Two-dimensional H in a cavity of radius 3 and in an electric field of 0.2, odd in x: a moment bootstrap for the energy, and which identities to add

An electron moves in the xz plane at distance r from a nucleus of charge 1 fixed at the origin. An electric field of 0.2 is parallel to z. A hard wall confines it to r ≤ 3. E is the lowest level that is odd in x. In atomic units
  H = −∇²/2 + V, with V = z/5 − 1/r.
A large variational calculation gives E ≈ 0.048862 (computed). The task is to prove a lower bound without a basis set.

The configurations are |z| ≤ r with r ≤ 3. The lowest state is unique and has no nodes beyond those that its symmetry forces, so it is χ times a function of r and z, where χ = x. As ∇²χ = 0, ∇²(χf) = χΔf, where Δf = ∇²f + 2∇χ·∇f/χ. Then
  |∇r|² = 1, |∇z|² = 1, ∇r·∇z = z/r, Δr = 3/r, Δz = 0.

Let ψ be the lowest state, ⟨X⟩ the mean of X with weight |ψ|², and g = ∇ ln(ψ/χ). For any function f, ⟨f(H − E)⟩ = 0, which after integrating by parts reads
  ⟨f|g|²/2 + f(V − E) − Δf/4⟩ = 0.
For any vector field Y, integrating by parts gives
  ⟨Y·g + div Y/2⟩ = 0,
where div includes the weight |χ|², so that div(h∇v) = ∇h·∇v + hΔv. Here Y and ∇f must stay bounded near the charges, have no jumps, and grow at most like a power, so that no boundary term is left. The bootstrap keeps a few of these identities, forgets that they come from a wave function, and allows any probability distribution of the configuration and of g that satisfies them. The bound is the lowest energy of any allowed distribution. An identity that this distribution already satisfies can't improve it alone. One that it violates may not either, if other distributions tie with it. To prove a bound, add the identities with multipliers, so that f and Y become sums. Completing the square in g gives
  ⟨f(V − E) − Δf/4 + div Y/2 − |Y|²/(2f)⟩ ≤ 0, provided that f ≥ 0.
So if the function in these brackets is nowhere negative with E₀ in place of E, then (E − E₀)⟨f⟩ ≥ 0, and E ≥ E₀. “Proved” means that this was verified rigorously for all configurations by Bernstein subdivision. Proved bounds are rounded down, and the gaps and their percentages come from the bounds and E as printed. Limits are for ε → 0⁺, and a vanishing probability can still add to a mean that is large there. The distributions are rounded, so they meet even the kept identities only to within about 3% of their terms.

Each round scans a list of 28 simple identities for single additions, taking each f with its matching Y. It also looks for groups, by adding all the identities up to some degree and, if they gain, dropping the least useful in turn. It sets aside additions that gain too little, are numerically doubtful, or would bring more than 6 new identities or 17 in all. Of the rest it keeps the one with the largest estimate of ln(old gap/new gap)/(n + 1), even if another has a better bound. Here n is the number of identities added, and the gap is to the computed E. Any other additions shown are picked afterwards, and only if their bounds are worse and don't nearly tie. The tests on the distributions also come afterwards, and play no part in the choice.

Start with (1) and (2):
  (1) f = 1: ⟨|g|²⟩/2 + ⟨z⟩/5 − ⟨1/r⟩ − E = 0.
  (2) Y = ∇r: ⟨∇r·g⟩ + 3⟨1/r⟩/2 = 0.
With f = 1 and Y = 0.7∇r, E ≥ −0.83 is proved, which leaves a gap of 0.88 to the computed E.
The allowed distribution with the lowest energy is about this one (computed), which no wave function has:
  probability 1 at r = 3, z = −3 (at the wall, along −z), with g = −0.7∇r
  probability 0.11ε at r = ε, z = 0 (at the origin, at 90° to +z), with g = −0.7∇r

Round 1. Some of the candidate identities, tested on this distribution with E = −0.83:
  (3) Y = ∇z: ⟨∇z·g⟩ = 0.
    Here the left side is 0.700.
  (4) Y = r³∇r: ⟨r³∇r·g⟩ + 3⟨r²⟩ = 0.
    Here the left side is −18.9 + 27.0 ≈ 8.1.
  (5) f = r³: ⟨r³|g|²⟩/2 − 15⟨r⟩/4 − ⟨r²⟩ + ⟨r³z⟩/5 − E⟨r³⟩ = 0.
    Here the left side is 6.6 − 11.3 − 9.0 − 16.2 + 22.4 ≈ −7.5.
  (6) Y = z∇z: ⟨z∇z·g⟩ + 1/2 = 0.
    Here the left side is −2.10 + 0.50 ≈ −1.60.
Adding identities to those kept so far would give (computed):
  (3): E ≥ −0.54
  (4) and (5): E ≥ −0.43
  (6): E ≥ −0.64
Keep (4) and (5). Leaving one of them out would give, for example (computed):
  (4) alone: E ≥ −0.77
  (5) alone: E ≥ −0.72
With f = 1 − 0.035r³ and Y = (0.67 − 0.02r³)∇r, E ≥ −0.44 is proved, which leaves a gap of 0.49.

Round 2. Some of the candidate identities:
  (7) Y = r∇r: ⟨r∇r·g⟩ + 2 = 0.
  (8) f = z: ⟨z|g|²⟩/2 + ⟨z²⟩/5 − ⟨z/r⟩ − E⟨z⟩ = 0.
  (9) Y = z∇r: ⟨z∇r·g⟩ + 2⟨z/r⟩ = 0.
Adding identities to those kept so far would give (computed):
  (7): E ≥ −0.40
  (8) and (9): E ≥ −0.42
  (3): E ≥ −0.28
Keep (3). With f = 1 − 0.0166r³ and Y = (0.68 + 0.003r³)∇r + 0.24∇z, E ≥ −0.28 is proved, which leaves a gap of 0.33.

Round 3. Some of the candidate identities:
  (10) Y = r³∇z: ⟨r³∇z·g⟩ + 3⟨rz⟩/2 = 0.
  (11) f = r: ⟨r|g|²⟩/2 − 3⟨1/r⟩/4 − 1 + ⟨rz⟩/5 − E⟨r⟩ = 0.
Adding identities to those kept so far would give (computed):
  (6): E ≥ −0.27
  (10): E ≥ −0.18
  (7) and (11): E ≥ −0.25
  (8) and (9): E ≥ −0.25
  (7): E ≥ −0.25
Keep (10). With f = 1 − 0.031r³ and Y = (0.74 − 0.018r³)∇r + (0.3 − 0.013r³)∇z, E ≥ −0.19 is proved, which leaves a gap of 0.24.

Round 4. Some of the candidate identities:
  (12) Y = r∇z: ⟨r∇z·g⟩ + ⟨z/r⟩/2 = 0.
  (13) Y = r²∇z: ⟨r²∇z·g⟩ + ⟨z⟩ = 0.
Adding identities to those kept so far would give (computed):
  (7), (8), (11) and (12): E ≥ −0.108
  (13): E ≥ −0.167
  (12): E ≥ −0.156
  (6): E ≥ −0.174
  (8) and (9): E ≥ −0.151
Keep (7), (8), (11) and (12). Leaving one of them out would give, for example (computed):
  (7), (8) and (11) alone: E ≥ −0.152
  (8), (11) and (12) alone: E ≥ −0.134
With f = 1 + 1.2r + 0.09z − 0.15r³ and Y = (1.32 + 0.8r − 0.11r³)∇r + (0.07 + 0.6r − 0.07r³)∇z, E ≥ −0.112 is proved, which leaves a gap of 0.16.

Round 5. Some of the candidate identities:
  (14) f = r²: ⟨r²|g|²⟩/2 − 2 − ⟨r⟩ + ⟨r²z⟩/5 − E⟨r²⟩ = 0.
  (15) Y = r²∇r: ⟨r²∇r·g⟩ + 5⟨r⟩/2 = 0.
Adding identities to those kept so far would give (computed):
  (6): no gain (meaning under about 1% of what is left to gain)
  (14) and (15): E ≥ −0.074
  (9): no gain
Keep (14) and (15). Leaving one of them out would give, for example (computed):
  (14) alone: E ≥ −0.100
  (15) alone: no gain
With f = 1 − 0.86r + 0.02z + 0.6r² − 0.138r³ and Y = (0.34 − 0.09r + 0.3r² − 0.096r³)∇r + (0.11 + 0.08r − 0.0116r³)∇z, E ≥ −0.078 is proved, which leaves a gap of 0.13.
One more round was tried, but did not end in a better proved bound.

With 12 identities, the gap is 14% of the first one.